Ising model on the compressed body-centred tetragonal lattice, with J₁, J₂, W and h

The infinite compressed body-centred tetragonal lattice consists of the integer points (x, y, z) with all three coordinates even or all odd, with metric R² = 2x² + 2y² + z². Each site has a spin σ = ±1, and H = Σ J σᵢσⱼ + Σ W σᵢσⱼσₖ − Σ h σᵢ, counting each pair once, with couplings labelled by symmetry class. W acts on every image of the triangle (0,0,0), (1,1,1), (0,0,2) (4 per site).

class | R² | example | pairs per site
1 | 4 | (0,0,0) to (0,0,2) | 1
2 | 5 | (0,0,0) to (1,1,1) | 4

Bound the ground-state energy per site, E₀, for (J₁, J₂, W, h) = (3, 1, −1, 2), (20, 2, −4, 23) and (−6, 3, −1, 8).

With spatial averages M = ⟨σ⟩, C = ⟨σᵢσⱼ⟩ and T = ⟨σᵢσⱼσₖ⟩, the energy per site is E = J₁C₁ + 4J₂C₂ + 4WT − hM. An inequality that holds in every state of a small cluster can be averaged over all the cluster's symmetry images. That makes it a linear constraint on these moments in any configuration, periodic or not. Below, a, b, c, … are the values on a cluster's sites, in order, and brackets give the classes of their pairs. Each step adds a constraint that the last optimum violates, and minimizes E again. The steps were picked from a wider search, with the final certificate known.

For (3, 1, −1, 2), E = −2M + 3C₁ + 4C₂ − 4T. Term by term, E ≥ −13 at the moments (M, C₁, C₂, T) = (1, −1, −1, 1).
On the pair a (0,0,0), b (0,0,2) [in class 1], L₁ = ⟨(1−a)(1−b)⟩ = 1 − 2M + C₁ ≥ 0. It was −2 at the last optimum; now linear programming gives E ≥ −11 at (0, −1, −1, 1).
On the triangle a (0,0,0), b (1,1,1), c (0,0,2) [ac in class 1; ab, bc in 2], ⟨(a+b+c)²⟩ = 3 + 2C₁ + 4C₂ ≥ 1, as the sum is odd, so L₂ = 1 + C₁ + 2C₂ ≥ 0. It was −2; now E ≥ −7 at (1, 1, −1, 1).
On (0,0,0), (1,1,1), (0,0,2) [ac in 1; ab, bc in 2; abc in T], L₃ = ⟨(1−a)(1−b)(1−c)⟩ = 1 − 3M + C₁ + 2C₂ − T ≥ 0. It was −4; now E ≥ −19/3 at (−1/3, −1, 0, 1).
On the sites of L₁, L₄ = ⟨(1+a)(1+b)⟩ = 1 + 2M + C₁ ≥ 0. It was −2/3; now E ≥ −17/3 at (−1/3, −1/3, −1/3, 1).
The certificate is E + 17/3 = (2/3)L₂ + (4/3)L₃ + L₄ + (8/3)(1 − T), in which no term is negative. From above, a search of periodic cells suggests σ = +1 only where z ≡ 0 mod 3 (3-site cell). Per cell 2 of 3 and 8 of 12 pairs are antiparallel, which matches the optimum, so E₀ = −17/3.
Relative to the ordering energy (a uniformly random configuration’s energy minus this one’s), 17/3, the gap went 129%, 94%, 24%, 12%, 0, and dropping one constraint reopens it to 9.4% (L₂), 24% (L₃) or 12% (L₄). For general couplings the multipliers are (10J₂ − 2J₁ − h)/3 on L₂, (2J₁ − 4J₂ + h)/3 on L₃, J₁ − 2J₂ on L₄ and (4J₂ − 2J₁ − 12W − h)/3 on (1 − T). Varying J₂ alone, the proof holds for 4/5 ≤ J₂ ≤ 3/2.

For (20, 2, −4, 23), E = −23M + 20C₁ + 8C₂ − 16T. With L₁ to L₄, E ≥ −32 at (0, −1, 1/2, 1).
On the sites of L₃, L₅ = ⟨(1+a)(1−b)(1+c)⟩ = 1 + M + C₁ − 2C₂ − T ≥ 0. It was −2; now E ≥ −20 at (0, −1, 0, 0).
The certificate is E + 20 = (1/2)L₂ + (39/4)L₃ + (25/4)L₅ + (7/2)(1 + C₁). Take σ = −1 only where x − z ≡ 0 mod 4 (2-site cell). Per cell 2 of 2 and 4 of 8 pairs are antiparallel, which matches the optimum, so E₀ = −20.
Relative to the ordering energy, 20, the gap went 60%, 0, and dropping one constraint reopens it to 71% (L₃) or 60% (L₅). Dropping just L₂ costs nothing. The simpler choice of σ = +1 everywhere has moments (1, 1, 1, 1), so the certificate's nonzero terms are L₂ = 4 and 1 + C₁ = 2, and it lies (1/2)·4 + (7/2)·2 = 9 above the lower bound.

For (−6, 3, −1, 8), E = −8M − 6C₁ + 12C₂ − 4T. With L₁ to L₅, E ≥ −58/3 at (−1/3, 1, −1, 1).
On (0,0,0), (1,1,1), (0,0,2) [ac in class 1; abc in T], ⟨(1−a)(1+b)(1+c) + (1+a)(1+b)(1−c)⟩ = 2 + 2M − 2C₁ − 2T, so L₆ = 1 + M − C₁ − T ≥ 0. It was −4/3; now E ≥ −18 at (0, 1, −1, 0).
The certificate is E + 18 = 3L₃ + L₆ + 8(1 − C₁) + 6(1 + C₂). Take σ = −1 only where x ≡ 0 mod 2 (2-site cell). Per cell 0 of 2 and 8 of 8 pairs are antiparallel, which matches the optimum, so E₀ = −18.
Relative to the ordering energy, 18, the gap went 7.4%, 0, and dropping one constraint reopens it to 67% (L₃) or 7.4% (L₆). For general couplings the multipliers are (h − 4W)/4 on L₃, (−12W − h)/4 on L₆, (4W + h − 2J₁)/2 on (1 − C₁) and (8J₂ + 4W − h)/2 on (1 + C₂). Varying h alone, the proof holds for −4 ≤ h ≤ 12.

The searches whose results were kept took 0.03 s, with candidate clusters and inequalities already listed.